Lehmann's bounds on two ¹A₁ levels of LiH₅⁶⁺ (centred pentagon, R = 1.5 bohr)

Two electrons move in the continuum around fixed nuclei: Li, H(2), H(3), H(4) and H(5) go round a regular pentagon, at a distance R from H(1) at its centre, where R = 1.5. In atomic units Ĥ = h₁ + h₂ + 1/r₁₂, with h = −∇²/2 − 1/r_H(1) − 3/r_Li − 1/r_H(2) − 1/r_H(3) − 1/r_H(4) − 1/r_H(5). Energies omit the nuclear repulsion, 4·1/1.5 + 3/1.5 + 3·1/1.7633 + 2·3/1.7633 + 3·1/2.8532 + 2·3/2.8532 ≈ 12.925. The point group is C2v, with H(1) at (0, 0, −0.38), Li at (0, 0, 1.13), H(2) at (0, 1.43, 0.09) and H(3) at (0, 0.88, −1.59) and the others placed by symmetry. In the sector ¹A₁ (totally symmetric), the levels are E₀ ≤ E₁ ≤ …, with each multiplet counted once. Enclose the lowest few together.

Energy bounds are rounded outwards (lower ones and ρ down, upper ones up), and certified gaps are rounded up. The height above E₀ and its percentage come from the printed bounds.

The states of h below −1.5 are counted by the eigenvalues above 1 of its Birman–Schwinger kernel. Expanding that in 1710 Sturmians, with a bound on the rest, shows that eigenvalue number 28 is at most 0.989, so there are only 27: 12×a₁ + 6×b₂ + 6×b₁ + 3×a₂. Gaussian orbitals |i⟩ approximate those, and 2×b₂ + 4×a₁ + 2×b₁ more allow for correlation. Bounds on their residuals prove h ≥ Σ eᵢ|i⟩⟨i| − 1.5(1 − P), where P projects on all 35. These are the main ones used below, with their radius about the centre of charge, their mean inverse distance from each kind of centre (which shows where they sit) and their e:

orbital | √⟨r²⟩ | ⟨1/r_H(1)⟩ | ⟨1/r_Li⟩ | ⟨1/r_H(2)⟩ | ⟨1/r_H(3)⟩ | e
1a₁ | 1.21 | 0.71 | 2.95 | 0.58 | 0.36 | −7.046
2a₁ | 1.16 | 1.39 | 0.79 | 0.69 | 0.65 | −4.765
3a₁ | 1.76 | 0.75 | 0.62 | 0.58 | 0.85 | −3.507
4a₁ | 1.9 | 0.77 | 0.65 | 0.72 | 0.44 | −3.210
5a₁ | 2.2 | 0.55 | 0.76 | 0.52 | 0.37 | −2.733
6a₁ | 2.2 | 0.66 | 0.56 | 0.47 | 0.44 | −2.456

Without repulsion a configuration has its bare energy, the sum of its e. A state with an electron outside P is only known to lie above −7.046 − 1.5 = −8.546, a ceiling on every bound from these orbitals. Bazley's projection restores part of the repulsion: by Cauchy–Schwarz, 1/r₁₂ is at least the operator that is (Q r₁₂ Q)⁻¹ on a set Q of configurations and 0 elsewhere, so that replacement lowers every level.

Alone in Q, a configuration is lifted by 1/⟨r₁₂⟩, which is less than its true ⟨1/r₁₂⟩, while the others stay at their bare energies. The lowest few are:

sector | configuration | bare | ⟨r₁₂⟩ | bare + 1/⟨r₁₂⟩ | ⟨1/r₁₂⟩
¹A₁ | (1a₁)² | −7.046 − 7.046 = −14.092 | 0.7494 | −12.76 | 1.84
¹A₁ | 1a₁ 2a₁ | −7.046 − 4.765 = −11.811 | 1.674 | −11.21 | 0.803
¹A₁ | 1a₁ 3a₁ | −7.046 − 3.507 = −10.553 | 2.314 | −10.12 | 0.617
¹A₁ | 1a₁ 4a₁ | −7.046 − 3.210 = −10.256 | 1.924 | −9.74 | 0.670
¹A₁ | 1a₁ 5a₁ | −7.046 − 2.733 = −9.779 | 1.898 | −9.25 | 0.723
¹A₁ | (2a₁)² | −4.765 − 4.765 = −9.530 | 1.442 | −8.84 | 0.917
¹A₁ | 1a₁ 6a₁ | −7.046 − 2.456 = −9.502 | 2.300 | −9.07 | 0.566

That projection supplies a ρ ≤ Eₙ. Take the lowest n Ritz functions ψ of K correlated Gaussians, with upper bounds λ and residuals r = (Ĥ − λ)ψ. If their matrix of (Ĥ − x)(Ĥ − ρ) has k negative eigenvalues, then at least k levels lie between x and ρ, so Eₙ₋ₖ > x. That is Lehmann's bound. Even with half its kinetic energy, h is certified to stay above −13.9. So with T the electrons' kinetic energy and any s > 0, Ĥ + c ≥ (T + s)/2 for c = 27.8 + s/2. Dividing the product by Ĥ + c gives a weighted bound, in which (ρ + c)μ takes the place of ‖r‖² when x is near λ, for a certified μ ≥ 2⟨r|(T + s)⁻¹|r⟩. For comparison, "one by one" estimates the gap from applying that to single functions from the top down, each taking as its ρ the better of the result for the level above and Bazley's bound on it.

¹A₁ has 16·17/2 (a₁⊗a₁) + 8·9/2 (b₂⊗b₂) + 8·9/2 (b₁⊗b₁) + 3·4/2 (a₂⊗a₂) = 214 configurations. With Q made from the lowest orbitals:

orbitals | size of Q | E₀ ≥ | E₁ ≥ | E₂ ≥
1 | 1 | −12.758 | −11.811 | −10.553
2 | 3 | −12.733 | −11.178 | −10.553
3 | 4 | −12.732 | −11.176 | −10.553
4 | 7 | −12.720 | −11.148 | −10.256
6 | 12 | −12.711 | −11.140 | −10.061
9 | 21 | −12.689 | −11.137 | −10.059
13 | 38 | −12.680 | −11.129 | −10.028
27 | 126 | −12.666 | −11.123 | −10.018
31 | 161 | −12.632 | −11.109 | −10.001
35 | 214 | −12.565 | −11.094 | −9.989

Take n = 2, ρ = −9.989, s = 10 and c = 32.8. In brackets is each Ritz value's gap to its weighted lower bound, with both rounded outwards:

K | λ₀ | λ₁ | seconds
8 | −12.368 (1.298) | −10.943 (2.296) | 0.6
16 | −12.409 (0.232) | −11.010 (1.116) | 1.5
32 | −12.419 (0.058) | −11.037 (0.262) | 3.5
64 | −12.421 (0.011) | −11.042 (0.043) | 9.3
128 | −12.4219 (0.0012) | −11.0437 (0.0058) | 33
256 | −12.42200 (0.00015) | −11.04388 (0.00073) | 130

At K = 256, the certified gaps compare with the estimates from the matrix's diagonal alone:

level | ‖r‖²/(ρ − λ) | unweighted gap | μ(ρ + c)/(ρ − λ) | weighted gap | one by one
E₀ | 0.700/2.43300 ≈ 0.29 | 0.30 | 1.54×10⁻⁵·22.811/2.43300 ≈ 0.00014 | 0.00015 | 0.00024
E₁ | 0.543/1.05488 ≈ 0.51 | 0.52 | 3.36×10⁻⁵·22.811/1.05488 ≈ 0.00073 | 0.00073 | 0.00073

level | leading configurations (uncertified) | best enclosure | height above E₀
E₀ | (1a₁)² 94% | [−12.42215, −12.42200] | —
E₁ | 1a₁ 2a₁ 90%, 1a₁ 3a₁ 5% | [−11.04461, −11.04388] | [1.37739, 1.37827] (±0.032%)